Closing an energy window from both sides: the valence electrons of SiF⁺ at 2.40 Å

SiF⁺, with its nuclei 2.40 Å apart along z. We keep 10 electrons in 8 delocalized RHF/cc-pVDZ orbitals, named by their main parts, and freeze the other 12. Filled in the mean field: 1 = s(F), 2 = s(Si), 3 = px(F), 4 = py(F), 5 = σ(Si–F). Empty: 6 = px(Si), 7 = py(Si), 8 = σ*(Si–F).

H = Σ h_pq E_pq + ½ Σ (pq|rs)(E_pq E_rs − δ_qr E_ps), where E_pq = a_p†a_q + b_p†b_q, and a and b annihilate up and down electrons. Our bounds are for this finite model, defined by these rounded integrals, with h_pq = h_qp, (pq|rs) = (qp|rs) = (rs|pq) and all others zero. Repulsion integrals under 15 were replaced by their mean field. All energies are in millihartree.
h11 = −7294, h22 = −3331, h33 = −6375, h44 = −6375, h55 = −5432, h66 = −2760, h77 = −2760, h88 = −3859, h12 = 209, h15 = 58, h18 = 384, h25 = −865, h28 = −57, h36 = 441, h47 = 441, h58 = 1395
(11|11) = 890, (11|22) = 250, (11|33) = 849, (11|44) = 849, (11|55) = 671, (11|66) = 215, (11|77) = 215, (11|88) = 412, (22|22) = 419, (22|33) = 244, (22|44) = 244, (22|55) = 295, (22|66) = 374, (22|77) = 374, (22|88) = 354, (33|33) = 873, (33|44) = 787, (33|55) = 626, (33|66) = 214, (33|77) = 211, (33|88) = 390, (44|44) = 873, (44|55) = 626, (44|66) = 211, (44|77) = 214, (44|88) = 390, (55|55) = 574, (55|66) = 252, (55|77) = 252, (55|88) = 395, (66|66) = 372, (66|77) = 331, (66|88) = 310, (77|77) = 372, (77|88) = 310, (88|88) = 376
(13|13) = 170, (14|14) = 170, (15|15) = 126, (18|18) = 49, (25|25) = 65, (26|26) = 77, (27|27) = 77, (28|28) = 61, (34|34) = 43, (35|35) = 32, (45|45) = 32, (58|58) = 133, (67|67) = 21, (68|68) = 19, (78|78) = 19
(11|12) = −34, (11|15) = −16, (11|18) = −65, (11|25) = 148, (11|28) = −17, (11|36) = −76, (11|47) = −76, (11|58) = −251, (22|15) = 21, (22|25) = −37, (22|28) = 19, (22|58) = 52, (33|12) = −34, (33|15) = −21, (33|18) = −58, (33|25) = 136, (33|36) = −80, (33|47) = −69, (33|58) = −227, (44|12) = −34, (44|15) = −21, (44|18) = −58, (44|25) = 136, (44|36) = −69, (44|47) = −80, (44|58) = −227, (55|12) = −20, (55|18) = −34, (55|25) = 99, (55|36) = −45, (55|47) = −45, (55|58) = −165, (66|15) = 21, (66|25) = −36, (66|28) = 22, (66|36) = 15, (66|58) = 48, (77|15) = 21, (77|25) = −36, (77|28) = 22, (77|47) = 15, (77|58) = 48, (88|15) = 29, (88|18) = −26, (88|25) = 26, (88|28) = 18, (88|58) = −30
(12|15) = 36, (12|58) = 19, (13|16) = −20, (14|17) = −20, (15|18) = −66, (15|28) = 18, (15|58) = 19, (18|58) = 24, (25|28) = 23, (25|36) = −17, (25|47) = −17, (25|58) = −72, (26|56) = −18, (27|57) = −18, (28|58) = 15, (35|38) = −16, (36|58) = 33, (45|48) = −16, (47|58) = 33

We want a narrow window on the energy E of the lowest singlet. Is the lower bound or the trial state more at fault? The variational 2-RDM (two-electron reduced density matrix) lower bound, or bootstrap, is a semidefinite program. Its unknowns are the one- and two-body moments (expectation values), and it minimizes ⟨H⟩ under conditions that the true state meets. The moments that it finds, the minimizer, need not be those of any state. They can be taken real, and averaged over spin rotations and the changes of orbitals' signs that leave H unchanged. We start with the sum rules ⟨N⟩ = 10, ⟨E_pq N⟩ = 10⟨E_pq⟩ and ⟨S²⟩ = 0, and with ⟨O†O⟩ ≥ 0 for every O that removes two electrons (the P condition), adds two (Q) or moves one (G). At each step we try further conditions, going on to larger ones, up to a limit, if none gains much. We shortlist them by their results, and from that list keep the cheapest that gains at least two thirds as much as the best. We then try some larger trial states, and take the smallest that would gain more than that condition did. As if full CI were out of reach, we allow at most 999 coefficients.

For orbital 1, say, α1 = a1†a1, β1 = b1†b1, α1′ = 1 − α1, n1 = E11, m1 = 2 − n1, S1 is its spin, and z1, s1 and d1 project on zero, single and double occupation. A configuration lists the number of electrons in each orbital. The upper bound comes from a cheap configuration-interaction (CI) trial state, here CI in the configurations 22222000, 22220002, 20222200, 20222020, 22121101, 22211011, 20222002, 21221200, 21221020 and 02222002, at −33553.262. Its main configurations, with their weights rounded down, are 22222000 92.9%, 22220002 3.6%, 20222200 1.0%, 20222020 1.0%, 22121101 0.34%, 22211011 0.34%. We start from the minimizer's likeliest configuration, and add others, now and later, in order of their gains in perturbation theory. Numbers are computed in floating point unless they are called proved. Proved bounds are rounded outwards. Unproved energies and gains can be off by 1 in their last digit, as we round them so that they add up. Working uses the printed numbers, an expectation value given without working uses the unrounded moments, and a 0 may be a small number rounded.

Step 1. P, Q and G give −33599.671, which leaves a gap of 46.409. We show a few of the moments, rounded, in units of 10⁻⁴. We mostly pick ones that differ a lot from the trial state's, or that a test below depends on.
moment | meaning | trial state | minimizer
z2 | s(Si) empty | 224 | 480
m2n6 | holes in s(Si) times electrons in px(Si) | 444 | 1191
S2·S3 | spin correlation of s(Si) and px(F) | 0 | −57
S3·S6 | spin correlation of px(F) and px(Si) | −26 | −1142
S4·S7 | spin correlation of py(F) and py(Si) | −26 | −1142
E52 | an electron from s(Si) to σ(Si–F) | 125 | 259
E85 | an electron from σ(Si–F) to σ*(Si–F) | 0 | −2213
Against the trial state, the minimizer changes the terms of H that move no electrons by +169.80. Among the others, it saves most on moving an electron from σ(Si–F) to σ*(Si–F) (−147.58).
With K = n6 + n7 + n8 electrons excited, ⟨K(K − 1)⟩/⟨K⟩ would be 1 for double excitations alone. It is 1.00 in the trial state and 1.37 in the minimizer, whose excitations come in larger bunches.

Erdahl's T1 condition is ⟨O†O + OO†⟩ ≥ 0 for any sum O of products of three annihilators. The three-body terms cancel. T2 is like T1, but for products of a creator followed by two annihilators. The negative eigenvalues of the whole T1 matrix, over spin orbitals, add up to −3421 in those units, with most weight on products of the orbitals 267 (10%), 268 (9%), 278 (9%) and 258 (8%). Those of T2 add up to −19499, led by 2†28 (3%), 2†25 (3%), 8†28 (2%) and 2†26 (2%).

To find the numbered tests, we scan thousands of simple inequalities at the minimizer, and pick a few that it breaks, favouring short ones with a large estimated gain.

(1) An odd number of electrons in s(Si), py(F), px(Si) and py(Si) leaves a net spin. With Y = m2 − m4 − n6 − n7 + 1 and T = S2 + S4 − S6 + S7, Y + 2Tz is odd, so its square is at least 1, and averaging over rotations gives 3Y² + 4T² ≥ 3.
⟨Y²⟩ = ⟨1 + 3 m2 − m4 − n6 − n7 + 2 z2 + 2 z4 + 2 d6 + 2 d7 − 2 m2m4 − 2 m2n6 − 2 m2n7 + 2 m4n6 + 2 m4n7 + 2 n6n7⟩ = 10000 + 3(1037) − 1692 − 1985 − 1985 + 2(480) + 2(33) + 2(245) + 2(245) − 2(620) − 2(1191) − 2(1191) + 2(201) + 2(1825) + 2(352) = 8207
⟨T²⟩ = ⟨¾ s2 + ¾ s4 + ¾ s6 + ¾ s7 + 2 S2·S4 − 2 S2·S6 + 2 S2·S7 − 2 S4·S6 + 2 S4·S7 − 2 S6·S7⟩ = ¾(77) + ¾(1627) + ¾(1496) + ¾(1496) + 2(−57) − 2(44) + 2(44) − 2(−3) + 2(−1142) − 2(28) = 1074
⟨3Y² + 4T² − 3⟩ = 3(8207) + 4(1074) − 30000 = −1083, which is impossible. The trial state gives 493. Mixing in 1083/1576 ≈ 69% of the trial state would repair it, so alone it can close at most that much of the gap.

(2) The spin of s(Si) can't pair fully with px(F), py(F) and σ(Si–F) at once. They have spin j ≤ 3/2, and its product with a spin ½ is at least −(j + 1)/2. So S2·(S3 + S4 + S5) ≥ −(5/4) s2.
⟨(5/4) s2 + S2·S3 + S2·S4 + S2·S5⟩ = (5/4)(77) + (−57) + (−57) + (−66) ≈ −84, which is impossible. The trial state gives 19.2. So alone it can close at most 84/103.2 ≈ 81% of the gap.

T2′ extends T2 by letting each of its two squares add its own single annihilators, on any of the same orbitals, to O. Braces limit O to some orbitals. Three sets in braces give the orbitals for each of O's three factors. We can ask that a few orbitals have a positive reduced density matrix, with only the electron numbers and spins that the other orbitals can complete. Its higher moments are new unknowns, shared with any other condition on those orbitals. Three-positivity is ⟨O†O⟩ ≥ 0 for every O with terms of degree one and three, with the three-body moments as new unknowns.
A condition's cost is its number of Lagrange multipliers: one for an equation or inequality, and r(r + 1)/2 for each spin block with r rows, which makes 6304 for P, Q and G. Its least eigenvalue is that of its matrix at the current minimizer, in the moments' units, with a row for each distinct product of operators. Its gain is the rise in the bound when we add it and solve again. A density matrix has a row for each allowed state. Higher moments are chosen to make the least eigenvalue as large as possible, even where kept conditions share them.
To search for good orbitals for a type of condition, we estimate the gains of many choices, solve with up to three of the most promising, and list the best. Other candidates may just take the orbitals of a numbered test. In all we solve with 12 conditions, and list 8.
condition | cost | least eigenvalue | gain
(2) alone | 1 | – | 0.220
(1) alone | 1 | – | 0.065
T2′ on {2,5,8} | 606 | −193 | 2.499
T1 on {2,5,6,7,8} | 875 | −127 | 1.938
density matrix of {2,3,4,5} | 902 | −1.0 | 0.688
density matrix of {2,4,6,7} | 902 | −1.9 | 0.861
T2 on {2,4,8}†{2,5,8}{2,7,8} | 1074 | −163 | 2.106
three-positivity on {2,5,8} | 1094 | −126 | 2.847
We keep T2′ on {2,5,8}, and the gap falls to 43.910.

We can also lower the upper bound. The trial state has 12 coefficients, one for each spin-adapted configuration, and we try some with more.
trial state | coefficients | fall in energy
the same CI with 22221001, 22120102 and 22210012 added | 15 | 12.652
CI with a fixed number of electrons in each group of orbitals (2 in {1}, 2 in {2}, 2 in {3,6}, 2 in {4,7}, 2 in {5,8}) | 37 | 7.679
CISD (up to two electrons moved from 22222000) | 136 | 13.716
CI with at most two singly occupied orbitals | 476 | 6.902
We move to the same CI with 22221001, 22120102 and 22210012 added, at −33565.914, and the gap falls to 31.258.

Step 2.
moment | meaning | trial state | minimizer
z2 | s(Si) empty | 198 | 441
S2·S3 | spin correlation of s(Si) and px(F) | 0 | −126
S3·S6 | spin correlation of px(F) and px(Si) | −98 | −1216
S4·S7 | spin correlation of py(F) and py(Si) | −98 | −1216
E85 | an electron from σ(Si–F) to σ*(Si–F) | 1124 | −2408
⟨K(K − 1)⟩/⟨K⟩ is 1.33, against 1.01 in the trial state.

The negative eigenvalues of T1 add up to −3753, led by 267 (13%), 268 (6%), 278 (6%) and 568 (4%). Those of T2 add up to −16784, led by 2†26 (3%), 2†27 (3%), 2†28 (3%) and 2†23 (2%).

(3) The spin of s(Si) can't pair fully with px(F), py(F) and σ*(Si–F) at once. They have spin j ≤ 3/2. So S2·(S3 + S4 + S8) ≥ −(5/4) s2.
⟨(5/4) s2 + S2·S3 + S2·S4 + S2·S8⟩ = (5/4)(129) + (−126) + (−126) + (−22) ≈ −113, which is impossible. The trial state gives 43. So alone it can close at most 113/156 ≈ 72% of the gap.

(4) The spin of px(Si) can couple to s(Si) only while that holds one electron, and S2·S6 is −¾ in a singlet and ¼ in a triplet. So S2·S6 ≤ ¼ s2.
⟨¼ s2 − S2·S6⟩ = ¼(129) − 108 ≈ −76, which is impossible. The trial state gives 8.7.

We solve with 17 conditions, and list 9. From a long list like this one we also drop some at random, but never the best of all.
condition | cost | least eigenvalue | gain
(3) alone | 1 | – | 0.370
(4) alone | 1 | – | 0.275
density matrix of {2,6} | 15 | −38 | 0.275
density matrices of {2,5,6}, {2,5,7}, {2,6,7} and {2,7,8} | 420 | −11 | 1.307
T1 on {2,5,6,7,8} | 875 | −167 | 1.353
three-positivity on {2,5,8} | 1094 | −14 | 0.348
T2 on {2,5,6,7}†{2,8}{5,6,7} | 1476 | −118 | 1.012
T1 on {2,4,5,6,7,8} | 2695 | −178 | 2.064
T2′ on {2,6,7,8} | 2928 | −120 | 1.103
We keep T1 on {2,4,5,6,7,8}, and the gap falls to 29.194.

trial state | coefficients | fall in energy
the same CI with 21222001, 22122100, 22212010 and 12221002 added | 19 | 9.544
CISD (up to two electrons moved from 22222000) | 136 | 1.064
multireference CISD (up to two electrons moved from 22222000 or 22220002) | 228 | 13.262
multireference CISD (up to two electrons moved from 22222000, 22220002 or 22221001) | 298 | 15.903
We move to the same CI with 21222001, 22122100, 22212010 and 12221002 added, at −33575.458, and the gap falls to 19.650.

Step 3.
moment | meaning | trial state | minimizer
d6 | px(Si) doubly occupied | 97 | 191
m3 | holes in px(F) | 646 | 1816
S3·S6 | spin correlation of px(F) and px(Si) | −483 | −1255
S5·S8 | spin correlation of σ(Si–F) and σ*(Si–F) | −504 | −902
E85 | an electron from σ(Si–F) to σ*(Si–F) | −450 | −2299
Against the trial state, the minimizer changes the terms of H that move no electrons by +98.79. Among the others, it saves most on moving an electron from σ(Si–F) to σ*(Si–F) (−75.77).
⟨K(K − 1)⟩/⟨K⟩ is 1.21, against 0.90 in the trial state.

The negative eigenvalues of T1 add up to −1696, led by 268 (8%), 366 (7%), 568 (7%) and 267 (6%). Those of T2 add up to −11452, led by 2†36 (5%), 3†28 (3%), 2†26 (3%) and 2†37 (3%).

(5) An odd number of electrons in px(F) leaves a net spin. With Y = m3 − 1 and T = S3 + 2 S6, Y + 2Tz is odd, so 3Y² + 4T² ≥ 3.
⟨Y²⟩ = ⟨1 − m3 + 2 z3⟩ = 10000 − 1816 + 2(34) = 8252
⟨T²⟩ = ⟨¾ s3 + 3 s6 + 4 S3·S6⟩ = ¾(1747) + 3(1624) + 4(−1255) ≈ 1162
⟨3Y² + 4T² − 3⟩ = 3(8252) + 4(1162) − 30000 = −596, which is impossible. The trial state gives 11.9.

(6) This tests the amplitude for moving an electron from px(F) to px(Si) with the T1 operators u = a5a6a8, v = a3a5a8 and w = a2a3a5, writing (u,v) for ⟨u†v + vu†⟩.
(u,u) = ⟨α5α6α8 + α5′α6′α8′⟩ = ⟨½ m5 − ¼ m5n6 − ¼ m5n8 + ¼ n6n8 + ⅓ S5·S6 + ⅓ S5·S8 + ⅓ S6·S8⟩ = 117
(v,v) = ⟨α3α5α8 + α3′α5′α8′⟩ = ⟨½ n8 + ¼ m3m5 − ¼ m3n8 − ¼ m5n8 + ⅓ S3·S5 + ⅓ S3·S8 + ⅓ S5·S8⟩ = 192
(w,w) = ⟨α2α3α5 + α2′α3′α5′⟩ = ⟨1 − ½ m2 − ½ m3 − ½ m5 + ¼ m2m3 + ¼ m2m5 + ¼ m3m5 + ⅓ S2·S3 + ⅓ S2·S5 + ⅓ S3·S5⟩ = 7984
(u,v) = ⟨a6†a3α5′ − a6†a3α8⟩ = ⟨⅙ E63m5 − ⅙ E63n8 + ⅙ E65E53 + ⅙ E83E68⟩ = 162
(u,w) = ⟨a6†a8†a3a2⟩ = ⟨⅙ E62E83 − ⅙ E82E63⟩ = −209
(v,w) = ⟨a8†a2 − a8†a2α3′ − a8†a2α5′⟩ = ⟨½ E82 − ⅙ E82m3 − ⅙ E82m5 − ⅙ E83E32 − ⅙ E85E52⟩ = 368
For O = 15u − 12v + w, (O,O) = 225(117) + 144(192) + 7984 − 360(162) + 30(−209) − 24(368) = −11465, which is impossible. The trial state gives 7159.

Doublet or quartet limits O to that spin.
We solve with 15 conditions, and list 9.
condition | cost | least eigenvalue | gain
(6) with any coefficients | 6 | −31 | 0.077
density matrix of {3,6} | 15 | −6.1 | 0.066
quartet T1 on {2,3,4,5,6,7,8} | 630 | −49 | 0.215
T2 on {3,6,7}†{6,7}{3,4,6,7} | 786 | −67 | 0.400
T1 on {2,5,6,7,8} | 875 | 2.0 | 0.000
T1 on {2,3,5,6,8} | 875 | −97 | 0.685
T1 on {2,3,4,5,6,7,8} | 6958 | −108 | 1.227
T2′ on {2,5,6,7,8} | 10455 | −99 | 4.455
T2 on {2,3,5,6,7,8}†{2,3,6,7}{3,4,6,7} | 11421 | −96 | 0.880
The last addition has cut the gain of T1 on {2,5,6,7,8} from 1.353 to 0.000. We keep T2′ on {2,5,6,7,8}, and the gap falls to 15.195.

trial state | coefficients | fall in energy
the same CI with 20220202 and 20220022 added | 21 | 1.386
the same CI with 20220202, 20220022, 20122102 and 20212012 added | 23 | 2.454
multireference CISD (up to two electrons moved from 22222000 or 22220002) | 228 | 3.718
CISDT (up to three electrons moved from 22222000) | 466 | 7.171
We move to CISDT (up to three electrons moved from 22222000), at −33582.629, and the gap falls to 8.024.

Step 4.
moment | meaning | trial state | minimizer
n6 | electrons in px(Si) | 1510 | 1914
n7 | electrons in py(Si) | 1510 | 1901
n8 | electrons in σ*(Si–F) | 2068 | 2475
E63 | an electron from px(F) to px(Si) | 2382 | 2224
E85 | an electron from σ(Si–F) to σ*(Si–F) | −1784 | −2279
⟨K(K − 1)⟩/⟨K⟩ is 1.02, against 0.83 in the trial state.

The negative eigenvalues of T1 add up to −636, led by 366 (13%), 568 (6%), 258 (5%) and 256 (5%). Those of T2 add up to −3729, led by 2†36 (4%), 2†26 (3%), 3†36 (2%) and 6†27 (2%).

We solve with 9 conditions, and list 7.
condition | cost | least eigenvalue | gain
three-positivity on {4,6,7} | 1094 | −5.2 | 0.017
density matrices of {3,4,6,7} and {3,5,6,8} | 1804 | −0.67 | 0.215
T1 on {1,2,3,5,6,8} | 2695 | −63 | 0.128
T1 on {2,3,4,5,6,7,8} | 6958 | −65 | 0.201
T2 on {2,3,5,6,8}†{2,3,6,8}{2,3,5,6,8} | 8535 | −52 | 0.221
all of T1 | 15792 | −66 | 0.247
T2 on {2,3,4,5,6,7,8}†{2,3,5,7,8}{2,3,6,7,8} | 34006 | −51 | 0.628
We keep T2 on {2,3,4,5,6,7,8}†{2,3,5,7,8}{2,3,6,7,8}, and the gap falls to 7.396.

trial state | coefficients | fall in energy
the same CI with 20211211, 20121121, 20220202 and 20220022 added | 472 | 2.458
the same CI with 20211211, 20121121, 20220202, 20220022, 22110112, 22020202, 22200022 and 20112112 added | 478 | 3.238
CISDTQ (up to four electrons moved from 22222000) | 901 | 3.852
We move to the same CI with 20211211, 20121121, 20220202 and 20220022 added, at −33585.087, and the gap falls to 4.938.

Step 5.
moment | meaning | trial state | minimizer
m4 | holes in py(F) | 1342 | 1640
n7 | electrons in py(Si) | 1571 | 1887
S4·S7 | spin correlation of py(F) and py(Si) | −987 | −1173
E74 | an electron from py(F) to py(Si) | 2349 | 2182
E85 | an electron from σ(Si–F) to σ*(Si–F) | −1772 | −2198
Against the trial state, the minimizer changes the terms of H that move no electrons by +30.62. Among the others, it saves most on moving an electron from σ(Si–F) to σ*(Si–F) (−21.96).

The negative eigenvalues of T1 add up to −113, led by 366 (18%), 568 (15%), 477 (9%) and 358 (6%). Those of T2 add up to −937, led by 2†28 (3%), 4†47 (3%), 3†47 (2%) and 8†28 (2%).

condition | cost | least eigenvalue | gain
quartet T1 | 1596 | −7.6 | 0.018
density matrices of {1,2,5,8} and {3,4,6,7} | 1804 | −0.48 | 0.210
T2′ on {1,2,5,6,8} | 10455 | −3.5 | 0.065
all of T1 | 15792 | −15 | 0.075
We keep the density matrices of {1,2,5,8} and {3,4,6,7}, and the gap falls to 4.728.

trial state | coefficients | fall in energy
the same CI with 22110112, 22020202 and 22200022 added | 476 | 0.677
the same CI with 22110112, 22020202, 22200022, 20210212, 20120122, 21210211, 21120121 and 20112112 added | 484 | 1.297
CISDTQ (up to four electrons moved from 22222000) | 901 | 1.394
We move to the same CI with 22110112, 22020202 and 22200022 added, at −33585.764, and the gap falls to 4.051.

We stop here, as the conditions' gains have become small next to their total so far.

These five additions cost 49566. Leaving out each addition in turn would lose 0.000, 0.032, 1.968, 0.509 and 0.210. So T2′ on {2,5,8} could now be dropped. For comparison, with the last trial state, P, Q and G would leave 9.043 with all of T1 at a cost of 15792, or 1.834 with all of T2′ at a cost of 164856.

For the conditions that we kept, the Lagrange multipliers write H as a constant plus terms with nonnegative expectation values (a sum-of-squares certificate, too long to print). Rounding them and the trial state, checking in exact arithmetic and rounding the result outwards proves −33589.816 ≤ E ≤ −33585.763.
Evaluating the certificate in the trial state shows where the remaining gap is, rounded so as to add up: 0.089 in P, 0.571 in Q, 1.067 in G, 0.082 in T1 on {2,4,5,6,7,8}, 0.943 in T2′ on {2,5,6,7,8}, 0.777 in T2 on {2,3,4,5,6,7,8}†{2,3,5,7,8}{2,3,6,7,8} and 0.522 in the density matrices of {1,2,5,8} and {3,4,6,7}. The other condition has under 0.001. Full CI, which is affordable here, gives −33586.903, so 1.139 of the gap is the trial state's own error.